What does it cost to align the spins of the arsenic atom?

The arsenic atom has 33 electrons and a fixed nucleus, with H = Σᵢ(−½∇ᵢ² − 33/rᵢ) + W (continuum, nonrelativistic, atomic units), where W sums 1/rᵢⱼ over 528 pairs. Bound the lowest energy E(S) at total spin S = 1/2, 5/2, 11/2, 15/2, 21/2, 23/2, 25/2, 31/2 and 33/2, and compare it with the ground state's, E₀.

Bounds, including those on the percentage cost of full polarization, are rounded outwards (lower ones down, upper ones up). Gaps and percentages come from the printed numbers.

The Hartree–Fock determinant [Ar] 3d¹⁰ 4s² 4p³ ⁴S° gives E₀ ≤ −2234.2. A multiplet of spin S or more has a component with 33/2 + S electrons up and 33/2 − S down, which fill levels separately. Without W, shell n holds n² of each at −544.5/n²:

S | up, by shell | down, by shell | Σ 1/(2n²) | E(S) ≥
1/2 | 1 + 4 + 9 + 3 | 1 + 4 + 9 + 2 | 101/32 | −3437.2
5/2 | 1 + 4 + 9 + 5 | 1 + 4 + 9 | 101/32 | −3437.2
11/2 | 1 + 4 + 9 + 8 | 1 + 4 + 6 | 37/12 | −3357.8
15/2 | 1 + 4 + 9 + 10 | 1 + 4 + 4 | 437/144 | −3304.9
21/2 | 1 + 4 + 9 + 13 | 1 + 4 + 1 | 853/288 | −3225.5
23/2 | 1 + 4 + 9 + 14 | 1 + 4 | 47/16 | −3199.0
25/2 | 1 + 4 + 9 + 15 | 1 + 3 | 91/32 | −3096.9
31/2 | 1 + 4 + 9 + 16 + 2 | 1 | 127/50 | −2766.1
33/2 | 1 + 4 + 9 + 16 + 3 | 0 | 103/50 | −2243.4

No row is above −2234.2, so they exclude nothing. Smearing the 33 electrons to Gaussians of width s lowers their repulsion, and their difference from a screening charge (charges q shaped like exp(−r²/a²)) has a positive Coulomb energy. Dropping that square gives Onsager's inequality W ≥ Σᵢu(rᵢ) − D, with u(r) = maxₛ[Σq erf(r/√(a² + s²))/r − 1/(√(2π)s)] and D = ΣΣqq′/√(π(a² + a′²)). That leaves independent electrons, whose lowest levels we add up. In −½∇² − 33/r + u with no condition on the spin, (q, a) = (1.9, 0.048), (6.8, 0.15), (16.8, 0.49), (7.2, 1.5) gives D ≤ 947.27 and, per electron, the lower bounds 1s² −433.87, 2s² −55.94, 2p⁶ −50.76, 3s² −7.76, 3p⁶ −5.89, 3d¹⁰ −2.45, 4s² −0.84, 4p³ −0.46, so E₀ ≥ −1362.60 − 947.27 ≥ −2309.9.

Refitting the screening for each S, and taking a determinant of that spin, brackets each excitation energy:

S | determinant | E(S) ≤ | E(S) ≥ | E(S) − E₀
1/2 | [Ar] 3d¹⁰ 4s² 4p³ | −2234.1 | −2309.9 | 0 to 75.8
5/2 | [Ar] 3d¹⁰ 4s 4p³ 5s | −2233.8 | −2309.2 | 0 to 76.1
11/2 | [Ar] 3d⁷ 4s 4p³ 4d³ 5s | −2226.7 | −2299.3 | 0 to 83.2
15/2 | [Ar] 3d⁵ 4s 4p³ 4d⁵ 5s | −2219.8 | −2290.1 | 0 to 90.1
21/2 | [Ne] 3s² 3p³ 3d⁵ 4s 4p³ 4d⁵ 5s 5p³ | −2195.4 | −2261.2 | 0 to 114.5
23/2 | [Ne] 3s 3p³ 3d⁵ 4s 4p³ 4d⁵ 5s 5p³ 5d | −2184.3 | −2248.3 | 0 to 125.6
25/2 | 1s² 2s² 2p⁵ 3s 3p³ 3d⁵ 4s 4p³ 4d⁵ 4f 5s 5p³ 5d | −2128.3 | −2188.4 | 45.8 to 181.6
31/2 | 1s² 2s 2p³ 3s 3p³ 3d⁵ 4s 4p³ 4d⁵ 4f⁴ 5s 5p³ 5d | −1940.9 | −1987.8 | 246.4 to 369.0
33/2 | 1s 2s 2p³ 3s 3p³ 3d⁵ 4s 4p³ 4d⁵ 4f⁶ 5s 5p³ | −1486.6 | −1522.0 | 712.2 to 823.3

Here are the certificates for four of these rows. For S = 23/2, (q, a) = (2.1, 0.05), (7.4, 0.16), (10.3, 0.48), (12.3, 1.7) and D ≤ 778.78 (the unrounded sum of self-energies near 35.2, 137, 88.2, 35.5 and cross terms near 105, 50.6, 17.1, 170, 60.1, 80.9). For S = 25/2, (q, a) = (2, 0.05), (6.7, 0.16), (10.2, 0.48), (13, 1.6) and D ≤ 731.78 (the unrounded sum of self-energies near 31.9, 112, 86.5, 42.1 and cross terms near 90.2, 47.7, 18.3, 152, 61.1, 89.6). For S = 31/2, (q, a) = (2.4, 0.056), (6.1, 0.21), (11.5, 0.62), (12.5, 1.7) and D ≤ 640.22 (the unrounded sum of self-energies near 41.0, 70.7, 85.1, 36.7 and cross terms near 76.0, 50.0, 19.9, 121, 50.2, 89.6). For S = 33/2, (q, a) = (2.5, 0.087), (7.9, 0.28), (14, 0.84), (8.4, 2.1) and D ≤ 593.08 (the unrounded sum of self-energies near 28.7, 88.9, 93.1, 13.4 and cross terms near 76.0, 46.8, 11.3, 141, 35.3, 58.7). Lower bounds on the filled levels:

subshell | S = 23/2 | S = 25/2 | S = 31/2 | S = 33/2
1s | 1↑ 1↓ −441.68 | 1↑ 1↓ −447.07 | 1↑ 1↓ −459.67 | 1↑ −472.16
2s | 1↑ 1↓ −63.66 | 1↑ 1↓ −66.60 | 1↑ −73.62 | 1↑ −77.40
2p | 3↑ 3↓ −58.55 | 3↑ 2↓ −61.87 | 3↑ −69.89 | 3↑ −74.55
3s | 1↑ −13.43 | 1↑ −14.42 | 1↑ −16.54 | 1↑ −17.48
3p | 3↑ −11.59 | 3↑ −12.64 | 3↑ −14.96 | 3↑ −16.04
3d | 5↑ −8.31 | 5↑ −9.45 | 5↑ −12.11 | 5↑ −13.18
4s | 1↑ −2.87 | 1↑ −3.10 | 1↑ −3.37 | 1↑ −3.50
4p | 3↑ −2.25 | 3↑ −2.48 | 3↑ −2.75 | 3↑ −2.89
4d | 5↑ −1.22 | 5↑ −1.42 | 5↑ −1.65 | 5↑ −1.75
4f | 1↑ −0.22 | 2↑ −0.31 | 5↑ −0.28 | 6↑ −0.28
5s | 1↑ −0.56 | 1↑ −0.63 | 1↑ −0.53 | 1↑ −0.52
5p | 3↑ −0.41 | 3↑ −0.47 | 3↑ −0.37 | 3↑ −0.35

So E(23/2) ≥ −1469.46 − 778.78 ≥ −2248.3, E(25/2) ≥ −1456.58 − 731.78 ≥ −2188.4, E(31/2) ≥ −1347.51 − 640.22 ≥ −1987.8 and E(33/2) ≥ −928.88 − 593.08 ≥ −1522.0. As −2188.4 > −2234.2, every ground state of the arsenic atom has S ≤ 23/2. S = 23/2 is not excluded: its determinant is 49.9 above the best one, but its gap is 64.0. Between neighbouring rows the bounds prove E(25/2) < E(31/2) and E(31/2) < E(33/2).

Each gap, split by evaluating the steps in the determinant, against its exchange energy X (uncertified):

S | gap | smearing loss | dropped square | the rest | X | gap/X
1/2 | 75.8 | 32.9 | 41.8 | 1.1 | 81.4 | 0.93
5/2 | 75.4 | 32.9 | 41.5 | 1.0 | 81.5 | 0.93
11/2 | 72.6 | 31.6 | 40.0 | 1.0 | 79.8 | 0.91
15/2 | 70.3 | 30.7 | 38.6 | 1.0 | 79.1 | 0.89
21/2 | 65.8 | 28.2 | 36.9 | 0.7 | 77.8 | 0.85
23/2 | 64.0 | 27.4 | 35.8 | 0.8 | 77.7 | 0.82
25/2 | 60.1 | 25.9 | 33.4 | 0.8 | 75.1 | 0.80
31/2 | 46.9 | 19.6 | 26.6 | 0.7 | 71.0 | 0.66
33/2 | 35.4 | 12.8 | 22.0 | 0.6 | 64.0 | 0.55

From S = 1/2 to 33/2 the antiparallel pairs, which no Fermi hole keeps apart, go from 272 to 0, and the smearing loss from 40% to 20% of X. Full polarization costs between 31.8% and 35.7% of the total binding energy.